Exact dimer ground states of a spin-½ chain with two dimers per cell

Each cell n ∈ ℤ has spins aₙ, bₙ, cₙ and dₙ of length ½ (ħ = 1), in that order. With Tₙ = aₙ + bₙ and Uₙ = cₙ + dₙ,

H = D + λV, D = Σₙ [0.5 Tₙ² + 0.5 Uₙ²], V = Σₙ [bₙ·Tₙ₊₁ + cₙ·Tₙ₊₁ − aₙ₊₁·Tₙ].

Singlets on these dimers have energy 0. Bracket the range −λ₋ ≤ λ ≤ λ₊ in which no state is lower.

Bounds are rounded outwards (lower ones down, upper ones up), but values after ≈ are rounded to the nearest. Percentages come from the printed bounds.

If C is a spin, or a sum of spins, outside a dimer of total spin T, and has length at most ℓ, then −r T²/2 ≤ C·T ≤ ℓ T²/2, with r = 1 for ℓ = ½ and ℓ + 1 otherwise, the triplet being the worst case. H ≥ 0 as long as each dimer's term in D pays for its terms in λV.

For λ > 0, the terms of V, grouped by dimer, obey (bₙ₋₁ + cₙ₋₁)·Tₙ − aₙ₊₁·Tₙ ≥ −(2 + 1/2) Tₙ²/2, so λ₊ ≥ 2/5. H is also the sum of the translates of

0.2 T₁² + 0.3 T₂² + 0.5 U₁² + λ[b₁·T₂ + c₁·T₂ − a₂·T₁],

which on a₁…b₂ first turns negative at |λ| = 0.9621 for total spin 0, 0.5997 for 1 and 1.3659 for 2 (and no sooner for any other), so λ₊ ≥ 0.599.

Any state with ⟨λV⟩ < 0 wins once |λ| > ⟨D⟩/|⟨V⟩|. Trial states that gained little or nothing are left out. As a product state that repeats every two cells, couple b₁ with b₂ to a singlet, so that ⟨b₁·b₂⟩ = −3/4; couple d₁ + a₂ (spin 1) with c₁ to total spin ½, pointing up, so that, for example, ⟨c₁·d₁⟩ = −1/2, ⟨dᶻ₁⟩ = 1/3 and ⟨cᶻ₁⟩ = −1/6; likewise d₂ + a₃ with c₂, pointing up. Per cell this has ⟨D⟩ = 1 and ⟨V⟩ = −71/72, so λ₊ ≤ 72/71 ≈ 1.0141. The best state of a finite run, with singlets elsewhere, gives λ₊ ≤ 0.9409 on c₁…b₃ (total spin 1), 0.8345 on a₁…b₃ (1) and 0.8116 on c₁…b₄ (1). Matrix-product states of bond dimension χ give λ₊ ≤ 0.74530/0.94132 ≤ 0.7918 (χ = 4), 0.55533/0.74079 ≤ 0.7497 (χ = 8), 0.31924/0.43888 ≤ 0.7274 (χ = 16) and 0.28741/0.39622 ≤ 0.7254 (χ = 32). Sharing each term among its copies in a cluster, equally or optimally, gives these lower bounds on λ₊:

best cluster tried of each length | equal shares | optimized | short of 0.7254 by | time
a₁…b₂ | 0.586 | 0.599 | 17% | 0.04 s
a₁…c₂ | 0.586 | 0.599 | 17% | 0.04 s
c₁…b₃ | 0.6109 | 0.6109 | 16% | 0.06 s
b₁…b₃ | 0.529 | 0.625 | 14% | 0.1 s
a₁…b₃ | 0.587 | 0.669 | 7.8% | 0.3 s
a₁…c₃ | 0.587 | 0.669 | 7.8% | 1 s
c₁…b₄ | 0.616 | 0.674 | 7.1% | 4 s

So 0.674 ≤ λ₊ ≤ 0.7254. The lower bound comes from the row c₁…b₄, and the upper from the state with χ = 32, by separate certificates that are not printed.

For λ < 0, the terms of −V, grouped by dimer, obey aₙ₊₁·Tₙ − (bₙ₋₁ + cₙ₋₁)·Tₙ ≥ −(1 + 1) Tₙ²/2, so λ₋ ≥ 1/2. H is also the sum of the translates of

0.2 T₁² + 0.3 T₂² + 0.5 U₁² + λ[b₁·T₂ + c₁·T₂ − a₂·T₁],

which on a₁…b₂ first turns negative at |λ| = 1.6766 for total spin 0, 0.6272 for 1, 1.2841 for 2 and 4.0000 for 3, so λ₋ ≥ 0.627.

As a product state that repeats every two cells, couple b₁ + a₂ (spin 1) with a₁ to total spin ½, pointing up, so that, for example, ⟨a₁·b₁⟩ = −1/2, ⟨bᶻ₁⟩ = 1/3 and ⟨aᶻ₁⟩ = −1/6; likewise c₁ + b₂ with d₁, pointing up; couple c₂ with d₂ to a singlet, so that ⟨c₂·d₂⟩ = −3/4. Per cell this has ⟨D⟩ = 49/72 and ⟨V⟩ = 41/72, so λ₋ ≤ 49/41 ≈ 1.1951. Finite runs give λ₋ ≤ 1.1831 on a₁…b₂ (total spin 1), 1.0669 on c₁…b₃ (1), 0.9045 on a₁…b₃ (1) and 0.8807 on c₁…b₄ (1). Matrix-product states give λ₋ ≤ 0.67671/0.80270 ≤ 0.8431 (χ = 4), 0.50915/0.64046 ≤ 0.795 (χ = 8), 0.28644/0.37213 ≤ 0.7698 (χ = 16) and 0.25530/0.33263 ≤ 0.7676 (χ = 32). The shares printed above for a₁…b₂ are rounded, so its optimized bound below is higher. Clusters give these lower bounds on λ₋:

best cluster tried of each length | equal shares | optimized | short of 0.7676 by | time
a₁…b₂ | 0.622 | 0.628 | 18% | 0.04 s
a₁…c₂ | 0.622 | 0.628 | 18% | 0.03 s
c₁…b₃ | 0.635 | 0.635 | 17% | 0.04 s
a₁…a₃ | 0.481 | 0.646 | 16% | 0.08 s
a₁…b₃ | 0.620 | 0.705 | 8.2% | 0.2 s
a₁…c₃ | 0.620 | 0.705 | 8.2% | 0.8 s
c₁…b₄ | 0.640 | 0.7089 | 7.6% | 4 s

So 0.7089 ≤ λ₋ ≤ 0.7676. The lower bound comes from the row c₁…b₄, and the upper from the state with χ = 32, by separate certificates that are not printed.